Relaxation rate of a kinetically constrained spin chain

In equilibrium the sites of an infinite chain independently hold 0 or 1, with probabilities 2/3 and 1/3. Site i is redrawn at rate 1 in the surroundings 0·00, 0·10, 0·11 and at rate 2 in the surroundings 1·01, 1·11 (the dot is site i), and is frozen otherwise. Bound the generator's gap Δ.

All bounds are rounded outwards (lower ones down, upper ones up). The percentage width comes from the printed bounds.

Minus the generator is H = Σhᵢ, where hᵢ = g(1 − average over site i), and the rate g depends on the context, which is written with a dot for that site. A site with 11 on its right is always mobile, so that string can spread to free any site, and only constants are invariant.

On 2 free sites (in parentheses) between fixed ones, the slowest blocks of H are
0(00,01,10,11)00: [[2,−1,−1,0], [−2,3,0,−1], [−2,0,2,0], [0,−2,0,2]]/3, characteristic polynomial x(x − 1)(3x² − 6x + 2), eigenvalues 0, (3 − √3)/3, 1, (3 + √3)/3
0(00,01,10,11)01: [[1,0,−1,0], [0,1,0,−1], [−2,0,4,−2], [0,−2,−4,6]]/3, characteristic polynomial x(x − 1)(3x² − 9x + 2), eigenvalues 0, (9 − √57)/6, 1, (9 + √57)/6
0(00,01,11)10: [[1,−1,0], [−2,3,−1], [0,−2,2]]/3, characteristic polynomial x(9x² − 18x + 7), eigenvalues 0, (3 − √2)/3, (3 + √2)/3
0(00,01,10,11)11: [[1,−1,0,0], [−2,3,0,−1], [0,0,2,−2], [0,−2,−4,6]]/3, characteristic polynomial x(9x³ − 36x² + 35x − 6), eigenvalues 0, 0.217, 1.18, 2.61
1(00,01)00: [[1,−1], [−2,2]]/3, eigenvalues 0, 1
1(00,01,10,11)10: [[3,−1,−2,0], [−2,4,0,−2], [−4,0,4,0], [0,−4,0,4]]/3, characteristic polynomial x(x − 2)(3x² − 9x + 4), eigenvalues 0, (9 − √33)/6, 2, (9 + √33)/6

On 3 free sites, the slowest blocks of H are
1(000,001,010,011,101,110,111)01: [[1,0,−1,0,0,0,0], [0,3,0,−1,−2,0,0], [−2,0,4,−2,0,0,0], [0,−2,−4,8,0,0,−2], [0,−4,0,0,4,0,0], [0,0,0,0,0,2,−2], [0,0,0,−4,0,−4,8]]/3, characteristic polynomial x(9x² − 24x + 4)(81x⁴ − 594x³ + 1323x² − 1002x + 184), eigenvalues 0, (4 − 2√3)/3, 0.267, 1.04, 2.06, …
1(000,001,011,100,101,110,111)10: [[1,−1,0,0,0,0,0], [−2,5,−1,0,−2,0,0], [0,−2,4,0,0,0,−2], [0,0,0,3,−1,−2,0], [0,−4,0,−2,8,0,−2], [0,0,0,−4,0,4,0], [0,0,−4,0,−4,0,8]]/3, characteristic polynomial x(729x⁶ − 8019x⁵ + 33129x⁴ − 64503x³ + 59760x² − 22884x + 2576), eigenvalues 0, 0.188, 0.556, 1.60, 2.08, …

Upper bounds. A test function Σₓe^(ikx)uₓ gives Δ ≤ f/S, its Dirichlet form over its variance, per site. Below, [w] is 1 where the string w occurs and 0 elsewhere. For u = [01010] at k = π, f sums probability × rate × |change|² over one direction of each move that contributes: 0(1→0)1010 8/729 × 2/3 × 1; 010(1→0)00 16/729 × 2/3 × 1; 0101(1→0)01 8/2187 × 4/3 × 1; 0101(1→0)11 4/2187 × 4/3 × 1. S is the Fourier sum of the covariances at all distances, and both come from unrounded values. The best few distinct bounds from each length of string, with k the best multiple of π/2 or π/3 for each u:
u | mean | covariance at distance 0, 1, … | k | S | f | Δ ≤
[0] | 2/3 | 2/9 | 0 | 2/9 | 40/243 | 20/27
[00] | 4/9 | 20/81, 8/81 | 0 | 4/9 | 28/81 | 7/9
[10] | 2/9 | 14/81, −4/81 | π | 22/81 | 52/243 | 26/33
[010] | 4/27 | 92/729, −16/729, 8/729 | π | 140/729 | 32/243 | 24/35
[100] | 4/27 | 92/729, −16/729, −16/729 | π | 92/729 | 68/729 | 17/23
[0101] | 4/81 | 308/6561, −16/6561, 56/6561, −16/6561 | π | 484/6561 | 344/6561 | 86/121
[01010] | 8/243 | 0.0318, −64/59049, 368/59049, −64/59049, … | π | 2936/59049 | 64/2187 | 216/367
[010101] | 8/729 | 0.0109, −64/531441, 0.00232, −64/531441, … | π | 0.01706 | 0.01081 | 0.634
Optimizing u on 2, 3, 7, 9 sites (2, 4, 64, 256 parameters, 0.5 s) gives Δ ≤ 0.715, 0.667, 0.337, 0.302 at k = π.

Lower bounds. Let εₘ be the least nonzero level of m consecutive terms with the worst fixed boundary. Terms more than 2 apart commute, so their products are ≥ 0, and ‖h‖ ≤ 2. Squaring the block and adding its translates, as Knabe did, then gives Δ ≥ (mεₘ − 2² × 2)/(m − 2), which no length below makes positive. More flexibly, a semidefinite program makes Σᵢⱼhᵢhⱼ/(m − |i − j|) − γΣhᵢ/m + Y⊗1 − 1⊗Y ≥ 0 on the block, where Y acts on the excited states of m − 1 terms, within each class of strings that they connect. Over all translates Y cancels and only distant products are missing, so H² ≥ γH and Δ ≥ γ.
m | largest matrix | εₘ ≥ | that boundary | unknowns in Y | γ | seconds
3 | 8 | 0.1786 | 1…01 | 35 | fails (≈ −0.97) | 0.03
4 | 16 | 0.1046 | 1…10 | 196 | fails (≈ −0.19) | 0.06
5 | 32 | 0.0947 | 1…01 | 916 | 0.0428 | 0.6
6 | 64 | 0.0851 | 0…01 | 3906 | 0.0436 | 15
7 | 128 | 0.0757 | 1…01 | – | not run | 0.09
8 | 256 | 0.0704 | 0…01 | – | not run | 0.4

What mattered at m = 5. Each version of that inequality is limited by a worst block state (uncertified), whose products at distance 0, 1, … add up to about the best γ, in units of its energy. With Y = 0 it has 33, 6, 51, 8, 2% of its energy on successive terms, whereas Y forces equal shares.
version | % of its energy in the leading contexts | products by distance | γ
Y = 0 | 1·01: 35, 0·00: 26, 1·11: 21, 0·10: 12, the rest: 6 | 1.562, −0.140, −2.100, 0.042, 0.035 | none
no products beyond distance 2 | 0·00: 57, 0·10: 16, 1·01: 15, 0·11: 7, the rest: 5 | 1.199, −0.473, −1.034 | none
full | 0·10: 57, 1·01: 29, 0·00: 11, 1·11: 2, the rest: 1 | 1.3072, −1.3567, 0.0785, 0.0116, 0.0021 | 0.0428

So 0.0436 ≤ Δ ≤ 0.302, a width of 86% of the upper bound.